# Second-order perturbation theory made rigorous with dressed annihilators: 4 electrons in 5 orbitals of Zn(NH₃)H₂

Zn(NH₃)H₂, trigonal planar at the metal. Bond lengths in Å: Zn–N 2.03; N–H3 1.02. We keep 4 electrons in 5 localized RHF/def2-SVP orbitals, and freeze the other 38. Filled in the mean field: 1 = σ(N–H3), 2 = σ(Zn–N). Empty: 3 = p(Zn), 4 = σ*(Zn–N), 5 = σ*(N–H3).

H = Σ h_pq E_pq + ½ Σ (pq|rs) (E_pq E_rs − δ_qr E_ps), where E_pq = a†_p↑ a_q↑ + a†_p↓ a_q↓. It is defined by these rounded integrals, in units of 10 millihartree, with h_pq = h_qp and (pq|rs) = (qp|rs) = (rs|pq). Any others are zero.
h11 = −264, h22 = −232, h33 = −73, h44 = −91, h55 = −160, h12 = −15, h13 = 8, h14 = 5, h15 = −28, h23 = −1, h24 = 29, h25 = −2, h34 = −3, h35 = 3, h45 = 5
(11|11) = 77, (11|22) = 52, (11|33) = 22, (11|44) = 30, (11|55) = 68, (22|22) = 69, (22|33) = 27, (22|44) = 39, (22|55) = 48, (33|33) = 35, (33|44) = 30, (33|55) = 21, (44|44) = 34, (44|55) = 29, (55|55) = 67
(12|12) = 4, (14|14) = 1, (15|15) = 17, (23|23) = 1, (24|24) = 7, (25|25) = 3, (34|34) = 3, (45|45) = 1
(11|12) = 2, (11|13) = −4, (11|14) = −2, (11|15) = 5, (11|23) = 1, (11|24) = −9, (11|25) = 2, (11|34) = 2, (11|35) = −1, (22|12) = 4, (22|13) = −2, (22|14) = −2, (22|15) = 13, (22|24) = −11, (22|25) = −1, (22|35) = −1, (22|45) = 1, (33|12) = 1, (33|13) = 1, (33|15) = 2, (33|24) = 3, (44|12) = 2, (44|14) = −1, (44|15) = 5, (44|24) = −1, (44|45) = 1, (55|13) = −4, (55|14) = −1, (55|23) = 1, (55|24) = −9, (55|25) = 1, (55|34) = 1, (55|45) = 1
(12|14) = −1, (12|15) = 1, (12|24) = −1, (12|25) = 2, (12|34) = 1, (12|45) = −1, (13|24) = 1, (14|25) = −1, (15|24) = −4, (15|25) = −2, (15|34) = −1, (15|35) = −1, (23|34) = 1, (24|35) = 1, (25|34) = 1, (25|45) = −1

Proved bounds are rounded outwards, and the gaps between them come from the printed numbers. Means, estimates and other approximate numbers below are rounded one at a time, so a list of them can miss its exact total in the last digit, and one that shows as zero may just be small.

The aim is to bound the lowest energy E of 4 electrons from below. The plan, which follows Hastings, is to square operators that annihilate the ground state to first order in the repulsion. Write E12 for E_pq with p = 1 and q = 2, n1 = E11, T12 = E12 + E21, a1 = a_1↑ and |A|² = A†A.

## Normal order about the mean field

The mean-field determinant Φ = |22000⟩ has the energy −646, which is worked out below. Let i and j run over its filled orbitals and a and b over its empty ones, and count holes and excited electrons by x1 = 2 − n1, x2 = 2 − n2, x3 = n3, x4 = n4 and x5 = n5. Then
H = −646 + F + V + V† + W,
where V = ½ Σ (ia|jb) E_ai E_bj excites two electrons:
V = E31E42 + 0.5 E41² − E41E52 + 8.5 E51² − 4 E51E42 − 2 E51E52 + 0.5 E32² + 3.5 E42² + 1.5 E52²
W is the rest of the repulsion, written with operators X_pq (p ≤ q) that give zero on Φ: the de-excitations E_ia, the T_ij and T_ab, and δn_p, which is n_p less its value in Φ. It is Σ (pq|rs) X_pq† X_rs, with a factor ½ on each term in which neither X is a de-excitation. That leaves a one-electron operator F. It is the Fock operator, measured from Φ,
87 x1 + 63 x2 + 24 x3 + 39 x4 + 52 x5 − 9 T12 + T15 + T23 + T24 + T34 − T35 + 7 T45
less the self-repulsion that W gives to a single hole or excited electron, which is ½ Σ_k (ik|kj) or ½ Σ_c (ac|cb), summed over the orbitals on its own side:
F = 46.5 x1 + 26.5 x2 + 5 x3 + 20 x4 + 18 x5 − 6 T12 + T15 + T23 + T24 + T34 − T35 + 6 T45

## A trial state

H is small enough to diagonalize numerically, so we use the ground state and its energy to choose a short trial state, allowing up to seven configurations and 26 determinants in all. For an upper bound, mix these configurations, where |↑↓002⟩ means a†_1↑ a†_2↓ a†_5↑ a†_5↓ acting on the vacuum, and so on:
φ1 = |22000⟩
φ2 = |02002⟩
φ3 = |20020⟩
φ4 = |↑↑0↓↓⟩ − 2|↑↓0↑↓⟩ + |↑↓0↓↑⟩ + |↓↑0↑↓⟩ − 2|↓↑0↓↑⟩ + |↓↓0↑↑⟩
φ5 = |↑↓002⟩ − |↓↑002⟩
φ6 = |20002⟩
φ7 = |↑200↓⟩ − |↓200↑⟩
The determinant |22000⟩ has the energy −2·264 − 2·232 + 77 + 69 + 4·52 − 2·4 = −646. By the Slater–Condon rules, the lower triangle of ⟨φi|H + 646|φj⟩ is
φ1: 0
φ2: 17, 184
φ3: 7, 0, 165
φ4: −24, −18, −18, 2106
φ5: 4, −18, 0, −42, 330
φ6: 3, 4, 1, 6, −22, 180
φ7: 2, −8, 0, 6, 4, −4, 210
Take ψ = 100 φ1 − 9 φ2 − 4 φ3 + φ4 − 2 φ5 − 2 φ6 − φ7. Then ⟨ψ|H + 646|ψ⟩ = −22508 and ⟨ψ|ψ⟩ = 10123, so E ≤ −646 − 22508/10123 ≤ −648.22.

For comparison, second-order perturbation theory lowers the energy by Σ (ia|jb)(2 (ia|jb) − (ib|ja))/(ε_a + ε_b − ε_i − ε_j). With the diagonal of the Fock matrix as ε, and one term for each set of orbitals, that is 4/213 + 1/252 + 52/241 + 289/278 + 8/254 + 1/174 + 49/204 + 9/230 ≈ 1.59. It is an estimate, and not a bound in either direction.

## Dropping the rest of the repulsion

W gives zero on Φ, so dropping it costs nothing at first order. But it has to be nonnegative, and the factor ½, or the rounding of the integrals, can spoil that. Here δn5² has the coefficient 33.5, |E13|² has 0 and each of their cross terms −4, whose square is more than the product. Add a little of some |X|², and pay for that out of F, using |E_ia|² ≤ x_i + x_a, δn_p² ≤ 2 x_p, and T_pq² ≤ 2 x_p + 2 x_q for two filled or two empty orbitals. Where W has some to spare, it can give to F instead, because an integer q has q² ≥ ±q. We tune these amounts numerically for the best bound, together with the weights of the squares in the next section.

Since the δn add up to zero, δn5 can be eliminated, and an exact Cholesky factorization of the coefficients then shows that
W + 0.5 δn2² + 1.9 δn3² + 0.8 δn5² + 2.4|E13|² + 1.9|E14|² + 0.7|E23|² + 3.8|E24|² + 0.7|E25|² + 0.8 T34² + 0.9 T35² + 0.3 T45² − 0.8 δn1² ≥ 0.
The terms after W are at most 3.5 x1 + 6.2 x2 + 10.3 x3 + 7.9 x4 + 4.7 x5, which comes out of F.

## Dressing the annihilators

To first order the ground state is (1 − ½ Σ t_iajb E_ai E_bj) Φ, for some amplitudes t. To that order it is annihilated by a_a + θ_a and by a_i† + θ_i, where
θ_a = Σ t_iajb a_i E_bj (summed over i, j, b) and θ_i = −Σ t_iajb a_a† E_bj (summed over a, j, b).
Square each of these with a weight w_p, and add its partner w_p |θ_p†|², and the same for spin down. The squares contain w_p x_p, which comes out of F. Their cross terms add up to exactly V + V† if
t_iajb = (ia|jb)/(w_i + w_a + w_j + w_b).
What remains is the anticommutator w_p (θ†θ + θθ†), in which the partner has cancelled the terms with six fermion operators. To bound it, expand θ = Σ c_m m, where each m is a different product of three operators that create holes or excited electrons. Each m†m + mm† is at most 1. If m and m′ have no factor in common, m† anticommutes with m′. If they share one or two factors, their cross terms are at most ½ |c c′| or |c c′| times the number of holes and excited electrons in the spin orbitals that they don't share.

The constants add up to the second-order formula with w_a in place of ε_a and −w_i in place of ε_i, so the weights should be as large as F allows. Its coefficients of x, after paying for W, are (43, 20.3, −5.3, 12.1, 13.3). There are as many holes as excited electrons, so a chemical potential can move any amount from one side to the other. Only the sums w_i + w_a matter, and the tightest limit is about w2 + w3 ≤ 15. It can be worth exceeding a limit, but then the leftover one-electron operator goes negative, and that is paid for below. To avoid that, some must also be kept back for the cross terms, and a term b T_pq between two filled or two empty orbitals needs the amounts kept back from them to have a product of about b² or more. We alternate between tuning and adjusting what is kept back for the cross terms, and stop after three adjustments. Tuning the weights numerically, together with the changes to W, gives
w1 = 23, w2 = 2.6, w3 = 2.6, w4 = 12, w5 = 14
The second-order formula then gives 4/40.2 + 1/70 + 52/51.6 + 289/74 + 8/53.6 + 1/10.4 + 49/29.2 + 9/33.2 ≈ 7.22.
With Σ for the sum over the two spins, and rounding up,
θ1 = −(1/40.2) a3†E42 − (1/70) a4†E41 + (1/51.6) a4†E52 − (17/74) a5†E51 + (4/51.6) a5†E42 + (2/53.6) a5†E52
23 Σ (θ1†θ1 + θ1θ1†) ≤ 3.01 + 0.65 x1 + 0.85 x2 + 0.11 x3 + 0.81 x4 + 0.79 x5
θ2 = −(1/10.4) a3†E32 − (1/40.2) a4†E31 + (4/51.6) a4†E51 − (7/29.2) a4†E42 + (1/51.6) a5†E41 + (2/53.6) a5†E51 − (3/33.2) a5†E52
2.6 Σ (θ2†θ2 + θ2θ2†) ≤ 0.46 + 0.13 x1 + 0.1 x2 + 0.13 x3 + 0.23 x4 + 0.19 x5
θ3 = (1/40.2) a1E42 + (1/10.4) a2E32
2.6 Σ (θ3†θ3 + θ3θ3†) ≤ 0.06 + 0.01 x1 + 0.01 x2 + 0.01 x3 + 0.01 x4
θ4 = (1/70) a1E41 − (1/51.6) a1E52 + (1/40.2) a2E31 − (4/51.6) a2E51 + (7/29.2) a2E42
12 Σ (θ4†θ4 + θ4θ4†) ≤ 1.65 + 0.48 x1 + 0.4 x2 + 0.15 x3 + 0.32 x4 + 0.37 x5
θ5 = (17/74) a1E51 − (4/51.6) a1E42 − (2/53.6) a1E52 − (1/51.6) a2E41 − (2/53.6) a2E51 + (3/33.2) a2E52
14 Σ (θ5†θ5 + θ5θ5†) ≤ 2.06 + 1.06 x1 + 1.11 x2 + 0.51 x4 + 0.43 x5

Subtracting all this leaves the one-electron operator
17.67 x1 + 15.23 x2 − 8.3 x3 − 1.78 x4 − 2.48 x5 − 6 T12 + T15 + T23 + T24 + T34 − T35 + 6 T45
It is zero in Φ. Filling the lowest eigenvectors of its matrix, with their eigenvalues bounded in exact arithmetic, shows that it is never below −0.96. Hence
E ≥ −646 − 3.01 − 0.46 − 0.06 − 1.65 − 2.06 − 0.96 = −654.2

The lower bound is at most 5.98 below the upper bound. Evaluating each nonnegative part in ψ shows where that slack lies.

| part | slack |
| --- | --- |
| the squares of the dressed operators | 3.60 |
| their partners | 0.05 |
| the bounds on the anticommutators | 0.13 |
| the dropped W, and the bounds on the terms added to it | 0.96 |
| the leftover one-electron operator | 1.24 |

We also tried keeping parts of |E15|² and |E24|² back from W and dressing them too, but tuning showed that little or nothing is worth keeping, so we stay with the simpler proof. For such a try we roughly estimate each de-excitation's gain, and take up to four, in the order of their orbitals, from those whose estimates are over 8% of the largest.

## Result

So −654.20 ≤ E ≤ −648.22 is proved for this Hamiltonian. The window is 5.98 wide (about 60 millihartree), against the 2.22 by which the upper bound lies below the mean-field determinant. Diagonalizing in floating point gives E ≈ −648.32, which isn't part of the proof.

# The same method for 4 electrons in 5 orbitals of Zn(NH₃)H₂ with its Zn–N bond stretched to 3.80 Å

Zn(NH₃)H₂, trigonal planar at the metal, with its Zn–N bond stretched from 2.03 to 3.80 Å. Bond lengths in Å: N–H3 1.02. We keep 4 electrons in 5 localized RHF/def2-SVP orbitals, and freeze the other 38. Filled in the mean field: 1 = σ(N–H3), 2 = sp(N). Empty: 3 = p(Zn), 4 = p′(Zn), 5 = σ*(N–H3).

H = Σ h_pq E_pq + ½ Σ (pq|rs) (E_pq E_rs − δ_qr E_ps), where E_pq = a†_p↑ a_q↑ + a†_p↓ a_q↓. It is defined by these rounded integrals, in units of 10 millihartree, with h_pq = h_qp and (pq|rs) = (qp|rs) = (rs|pq). Any others are zero.
h11 = −257, h22 = −220, h33 = −35, h44 = −51, h55 = −157, h12 = −15, h13 = 1, h15 = −29, h24 = 13, h25 = −5, h34 = −1, h35 = 1, h45 = 2
(11|11) = 76, (11|22) = 52, (11|33) = 13, (11|44) = 16, (11|55) = 67, (22|22) = 70, (22|33) = 15, (22|44) = 20, (22|55) = 50, (33|33) = 36, (33|44) = 31, (33|55) = 13, (44|44) = 35, (44|55) = 16, (55|55) = 66
(12|12) = 4, (15|15) = 17, (24|24) = 1, (25|25) = 3, (34|34) = 2
(11|12) = 2, (11|13) = −1, (11|15) = 5, (11|24) = −4, (11|25) = 3, (22|12) = 4, (22|15) = 13, (22|24) = −6, (33|15) = 1, (33|24) = 1, (44|12) = 1, (44|15) = 1, (44|24) = 1, (55|12) = 1, (55|13) = −1, (55|15) = 1, (55|24) = −4, (55|25) = 2
(12|15) = 1, (12|25) = 2, (15|24) = −2, (15|25) = −1

The aim is to bound the lowest energy E of 4 electrons from below.

## Normal order about the mean field

The mean-field determinant Φ = |22000⟩ has the energy −608, which is worked out below. Let i and j run over its filled orbitals and a and b over its empty ones, and count holes and excited electrons by x1 = 2 − n1, x2 = 2 − n2, x3 = n3, x4 = n4 and x5 = n5. Then
H = −608 + F + V + V† + W,
where V = ½ Σ (ia|jb) E_ai E_bj excites two electrons:
V = 8.5 E51² − 2 E51E42 − E51E52 + 0.5 E42² + 1.5 E52²
W is the rest of the repulsion, written with operators X_pq (p ≤ q) that give zero on Φ: the de-excitations E_ia, the T_ij and T_ab, and δn_p, which is n_p less its value in Φ. That leaves a one-electron operator F. It is the Fock operator, measured from Φ,
81 x1 + 50 x2 + 21 x3 + 20 x4 + 57 x5 − 9 T12 − T24 − T34 + T35 + 2 T45
less the self-repulsion that W gives to a single hole or excited electron, which is ½ Σ_k (ik|kj) or ½ Σ_c (ac|cb), summed over the orbitals on its own side:
F = 41 x1 + 13 x2 + 2 x3 + 1.5 x4 + 24 x5 − 6 T12 − T24 − T34 + T35 + 2 T45

## A trial state

H is small enough to diagonalize numerically, so we use the ground state and its energy to choose a short trial state, allowing up to seven configurations and 26 determinants in all. For an upper bound, mix these configurations, where |2↑0↓0⟩ means a†_1↑ a†_1↓ a†_2↑ a†_4↓ acting on the vacuum, and so on:
φ1 = |22000⟩
φ2 = |02002⟩
φ3 = |↑↑0↓↓⟩ − |↑↓0↑↓⟩ − |↓↑0↓↑⟩ + |↓↓0↑↑⟩
φ4 = |2↑0↓0⟩ − |2↓0↑0⟩
φ5 = |20002⟩
φ6 = |↑↓002⟩ − |↓↑002⟩
The determinant |22000⟩ has the energy −2·257 − 2·220 + 76 + 70 + 4·52 − 2·4 = −608. By the Slater–Condon rules, the lower triangle of ⟨φi|H + 608|φj⟩ is
φ1: 0
φ2: 17, 184
φ3: −8, −8, 634
φ4: −2, 0, −44, 104
φ5: 3, 4, 0, 0, 156
φ6: 2, −16, −4, 0, −20, 306
Take ψ = 100 φ1 − 9 φ2 + φ3 + 2 φ4 − 2 φ5 − φ6. Then ⟨ψ|H + 608|ψ⟩ = −17964 and ⟨ψ|ψ⟩ = 10099, so E ≤ −608 − 17964/10099 ≤ −609.77.

For comparison, second-order perturbation theory lowers the energy by Σ (ia|jb)(2 (ia|jb) − (ib|ja))/(ε_a + ε_b − ε_i − ε_j). With the diagonal of the Fock matrix as ε, and one term for each set of orbitals, that is 16/208 + 289/276 + 2/245 + 1/140 + 9/214 ≈ 1.18.

## Dropping the rest of the repulsion

W gives zero on Φ, so dropping it costs nothing at first order. But it has to be nonnegative, and the factor ½, or the rounding of the integrals, can spoil that. Here δn5² has the coefficient 33, |E13|² has 0 and each of their cross terms −1, whose square is more than the product. Add a little of some |X|², and pay for that out of F, using |E_ia|² ≤ x_i + x_a, δn_p² ≤ 2 x_p, and T_pq² ≤ 2 x_p + 2 x_q for two filled or two empty orbitals. Where W has some to spare, it can give to F instead, because an integer q has q² ≥ ±q.

Since the δn add up to zero, δn5 can be eliminated, and an exact Cholesky factorization of the coefficients then shows that
W + 0.7 δn3² + 0.4 δn5² + 0.8|E13|² + 1.5|E24|² + 0.3|E25|² − 2.1 δn1² − 2.4 δn4² ≥ 0.
The terms after W are at most −1.3 x1 + 1.8 x2 + 2.2 x3 − 0.9 x4 + 1.1 x5, which comes out of F.

## Dressing the annihilators

The constants add up to the second-order formula with w_a in place of ε_a and −w_i in place of ε_i, so the weights should be as large as F allows. Its coefficients of x, after paying for W, are (42.3, 11.2, −0.2, 2.4, 22.9). Only the sums w_i + w_a matter, and the tightest limit is about w2 + w3 ≤ 11. It can be worth exceeding a limit, but then the leftover one-electron operator goes negative, and that is paid for below. Tuning the weights numerically, together with the changes to W, gives
w1 = 28, w2 = 0.1, w3 = 0, w4 = 2.2, w5 = 24
The second-order formula then gives 16/54.3 + 289/104 + 2/76.1 + 1/4.6 + 9/48.2 ≈ 3.50.
With Σ for the sum over the two spins, and rounding up,
θ1 = −(17/104) a5†E51 + (2/54.3) a5†E42 + (1/76.1) a5†E52
28 Σ (θ1†θ1 + θ1θ1†) ≤ 1.66 + 0.23 x1 + 0.29 x2 + 0.23 x4 + 0.19 x5
θ2 = (2/54.3) a4†E51 − (1/4.6) a4†E42 + (1/76.1) a5†E51 − (3/48.2) a5†E52
0.1 Σ (θ2†θ2 + θ2θ2†) ≤ 0.02 + 0.01 x1 + 0.01 x2 + 0.01 x4 + 0.01 x5
θ4 = −(2/54.3) a2E51 + (1/4.6) a2E42
2.2 Σ (θ4†θ4 + θ4θ4†) ≤ 0.22 + 0.03 x1 + 0.02 x2 + 0.02 x4 + 0.03 x5
θ5 = (17/104) a1E51 − (2/54.3) a1E42 − (1/76.1) a1E52 − (1/76.1) a2E51 + (3/48.2) a2E52
24 Σ (θ5†θ5 + θ5θ5†) ≤ 1.62 + 0.61 x1 + 0.64 x2 + 0.26 x4 + 0.23 x5

Subtracting all this leaves the one-electron operator
13.42 x1 + 10.14 x2 − 0.2 x3 − 0.32 x4 − 1.56 x5 − 6 T12 − T24 − T34 + T35 + 2 T45
It is zero in Φ. Filling the lowest eigenvectors of its matrix, with their eigenvalues bounded in exact arithmetic, shows that it is never below −0.36. Hence
E ≥ −608 − 1.66 − 0.02 − 0.22 − 1.62 − 0.36 = −611.88

The lower bound is at most 2.11 below the upper bound.

| part | slack |
| --- | --- |
| the squares of the dressed operators | 1.02 |
| their partners | 0.03 |
| the bounds on the anticommutators | 0.04 |
| the dropped W, and the bounds on the terms added to it | 0.54 |
| the leftover one-electron operator | 0.47 |
| rounding of the total and of the rows above | 0.01 |

We also tried keeping parts of |E15|² and |E24|² back from W and dressing them too, but that raised the bound by only about 0.04, so we stay with the simpler proof.

## Result

So −611.88 ≤ E ≤ −609.77 is proved for this Hamiltonian. The window is 2.11 wide (about 21 millihartree), against the 1.77 by which the upper bound lies below the mean-field determinant. Diagonalizing in floating point gives E ≈ −609.80, which isn't part of the proof.

# The same method for 4 electrons in 5 orbitals of Zn(NH₃)H₂ with its Zn–N bond stretched to 4.60 Å

Zn(NH₃)H₂, trigonal planar at the metal, with its Zn–N bond stretched from 2.03 to 4.60 Å. Its heavy atoms lie along x. Bond lengths in Å: N–H3 1.02. We keep 4 electrons in 5 localized RHF/def2-SVP orbitals, and freeze the other 38. Filled in the mean field: 1 = σ(N–H3), 2 = sp(N). Empty: 3 = py(Zn), 4 = px(Zn), 5 = σ*(N–H3).

H = Σ h_pq E_pq + ½ Σ (pq|rs) (E_pq E_rs − δ_qr E_ps), where E_pq = a†_p↑ a_q↑ + a†_p↓ a_q↓. It is defined by these rounded integrals, in units of 10 millihartree, with h_pq = h_qp and (pq|rs) = (qp|rs) = (rs|pq). Any others are zero.
h11 = −256, h22 = −220, h33 = −26, h44 = −35, h55 = −156, h12 = −14, h13 = 1, h15 = −29, h24 = 6, h25 = −5, h45 = 1
(11|11) = 76, (11|22) = 52, (11|33) = 11, (11|44) = 12, (11|55) = 67, (22|22) = 71, (22|33) = 12, (22|44) = 15, (22|55) = 50, (33|33) = 36, (33|44) = 31, (33|55) = 11, (44|44) = 35, (44|55) = 12, (55|55) = 66
(12|12) = 4, (15|15) = 17, (25|25) = 3, (34|34) = 2
(11|12) = 2, (11|15) = 5, (11|24) = −2, (11|25) = 3, (22|12) = 4, (22|15) = 14, (22|24) = −3, (44|15) = 1, (55|12) = 1, (55|15) = 2, (55|24) = −2, (55|25) = 2
(12|15) = 1, (12|25) = 2, (15|24) = −1, (15|25) = −1

The aim is to bound the lowest energy E of 4 electrons from below.

## Normal order about the mean field

The mean-field determinant Φ = |22000⟩ has the energy −605, which is worked out below. Let i and j run over its filled orbitals and a and b over its empty ones, and count holes and excited electrons by x1 = 2 − n1, x2 = 2 − n2, x3 = n3, x4 = n4 and x5 = n5. Then
H = −605 + F + V + V† + W,
where V = ½ Σ (ia|jb) E_ai E_bj excites two electrons:
V = 8.5 E51² − E51E42 − E51E52 + 1.5 E52²
W is the rest of the repulsion, written with operators X_pq (p ≤ q) that give zero on Φ: the de-excitations E_ia, the T_ij and T_ab, and δn_p, which is n_p less its value in Φ. That leaves a one-electron operator F. It is the Fock operator, measured from Φ,
80 x1 + 49 x2 + 20 x3 + 19 x4 + 58 x5 − 8 T12 + T13 + 2 T15 − T24 + T45
less the self-repulsion that W gives to a single hole or excited electron, which is ½ Σ_k (ik|kj) or ½ Σ_c (ac|cb), summed over the orbitals on its own side:
F = 40 x1 + 11.5 x2 + x3 + 0.5 x4 + 25 x5 − 5 T12 + T13 + 2 T15 − T24 + T45

## A trial state

H is small enough to diagonalize numerically, so we use the ground state and its energy to choose a short trial state, allowing up to seven configurations and 26 determinants in all. For an upper bound, mix these configurations, where |↑200↓⟩ means a†_1↑ a†_2↑ a†_2↓ a†_5↓ acting on the vacuum, and so on:
φ1 = |22000⟩
φ2 = |02002⟩
φ3 = |↑200↓⟩ − |↓200↑⟩
φ4 = |20002⟩
φ5 = |↑↓002⟩ − |↓↑002⟩
φ6 = |2↑0↓0⟩ − |2↓0↑0⟩
φ7 = |↑↑0↓↓⟩ − |↑↓0↑↓⟩ − |↓↑0↓↑⟩ + |↓↓0↑↑⟩
The determinant |22000⟩ has the energy −2·256 − 2·220 + 76 + 71 + 4·52 − 2·4 = −605. By the Slater–Condon rules, the lower triangle of ⟨φi|H + 605|φj⟩ is
φ1: 0
φ2: 17, 184
φ3: 4, −2, 210
φ4: 3, 4, −4, 157
φ5: 2, −14, 4, −18, 306
φ6: −2, 0, −4, 0, 0, 106
φ7: −4, −4, −4, 0, −2, −40, 638
Take ψ = 100 φ1 − 9 φ2 − 2 φ3 − 2 φ4 − φ5 + 2 φ6 + φ7. Then ⟨ψ|H + 605|ψ⟩ = −17964 and ⟨ψ|ψ⟩ = 10107, so E ≤ −605 − 17964/10107 ≤ −606.77.

For comparison, second-order perturbation theory lowers the energy by Σ (ia|jb)(2 (ia|jb) − (ib|ja))/(ε_a + ε_b − ε_i − ε_j). With the diagonal of the Fock matrix as ε, and one term for each set of orbitals, that is 4/206 + 289/276 + 2/245 + 9/214 ≈ 1.12.

## Dropping the rest of the repulsion

W gives zero on Φ, so dropping it costs nothing at first order. But it has to be nonnegative, and the factor ½, or the rounding of the integrals, can spoil that. Here δn2² has the coefficient 35.5, |E24|² has 0 and each of their cross terms −3, whose square is more than the product. Add a little of some |X|², and pay for that out of F, using |E_ia|² ≤ x_i + x_a, δn_p² ≤ 2 x_p, and T_pq² ≤ 2 x_p + 2 x_q for two filled or two empty orbitals. Where W has some to spare, it can give to F instead, because an integer q has q² ≥ ±q.

Since the δn add up to zero, δn5 can be eliminated, and an exact Cholesky factorization of the coefficients then shows that
W + |E24|² + 0.4|E25|² − 2.6 δn1² − 2.7 δn2² − 1.3 δn3² − 1.5 δn4² ≥ 0.
The terms after W are at most −2.6 x1 − 1.3 x2 − 1.3 x3 − 0.5 x4 + 0.4 x5, which comes out of F.

## Dressing the annihilators

The constants add up to the second-order formula with w_a in place of ε_a and −w_i in place of ε_i, so the weights should be as large as F allows. Its coefficients of x, after paying for W, are (42.6, 12.8, 2.3, 1, 24.6). Only the sums w_i + w_a matter, and the tightest limit is about w2 + w4 ≤ 13.8. It can be worth exceeding a limit, but then the leftover one-electron operator goes negative, and that is paid for below. Tuning the weights numerically, together with the changes to W, gives
w1 = 24, w2 = 0.1, w3 = 0, w4 = 0.1, w5 = 27
The second-order formula then gives 4/51.2 + 289/102 + 2/78.1 + 9/54.2 ≈ 3.10.
With Σ for the sum over the two spins, and rounding up,
θ1 = −(17/102) a5†E51 + (1/51.2) a5†E42 + (1/78.1) a5†E52
24 Σ (θ1†θ1 + θ1θ1†) ≤ 1.38 + 0.13 x1 + 0.15 x2 + 0.1 x4 + 0.09 x5
θ2 = (1/51.2) a4†E51 + (1/78.1) a5†E51 − (3/54.2) a5†E52
0.1 Σ (θ2†θ2 + θ2θ2†) ≤ 0.01 + 0.01 x1 + 0.01 x2 + 0.01 x4 + 0.01 x5
θ4 = −(1/51.2) a2E51
0.1 Σ (θ4†θ4 + θ4θ4†) ≤ 0.01 + 0.01 x1 + 0.01 x5
θ5 = (17/102) a1E51 − (1/51.2) a1E42 − (1/78.1) a1E52 − (1/78.1) a2E51 + (3/54.2) a2E52
27 Σ (θ5†θ5 + θ5θ5†) ≤ 1.73 + 0.54 x1 + 0.55 x2 + 0.15 x4 + 0.14 x5

Subtracting all this leaves the one-electron operator
17.91 x1 + 11.99 x2 + 2.3 x3 + 0.64 x4 − 2.65 x5 − 5 T12 + T13 + 2 T15 − T24 + T45
It is zero in Φ. Filling the lowest eigenvectors of its matrix, with their eigenvalues bounded in exact arithmetic, shows that it is never below −0.86. Hence
E ≥ −605 − 1.38 − 0.01 − 0.01 − 1.73 − 0.86 = −608.99

The lower bound is at most 2.22 below the upper bound.

| part | slack |
| --- | --- |
| the squares of the dressed operators | 0.72 |
| their partners | 0.03 |
| the bounds on the anticommutators | 0.05 |
| the dropped W, and the bounds on the terms added to it | 0.50 |
| the leftover one-electron operator | 0.91 |
| rounding of the total and of the rows above | 0.01 |

We also tried keeping part of |E15|² back from W and dressing it too, but that raised the bound by only about 0.13, so we stay with the simpler proof.

## Result

So −608.99 ≤ E ≤ −606.77 is proved for this Hamiltonian. The window is 2.22 wide (about 22 millihartree), against the 1.77 by which the upper bound lies below the mean-field determinant. Diagonalizing in floating point gives E ≈ −606.81, which isn't part of the proof.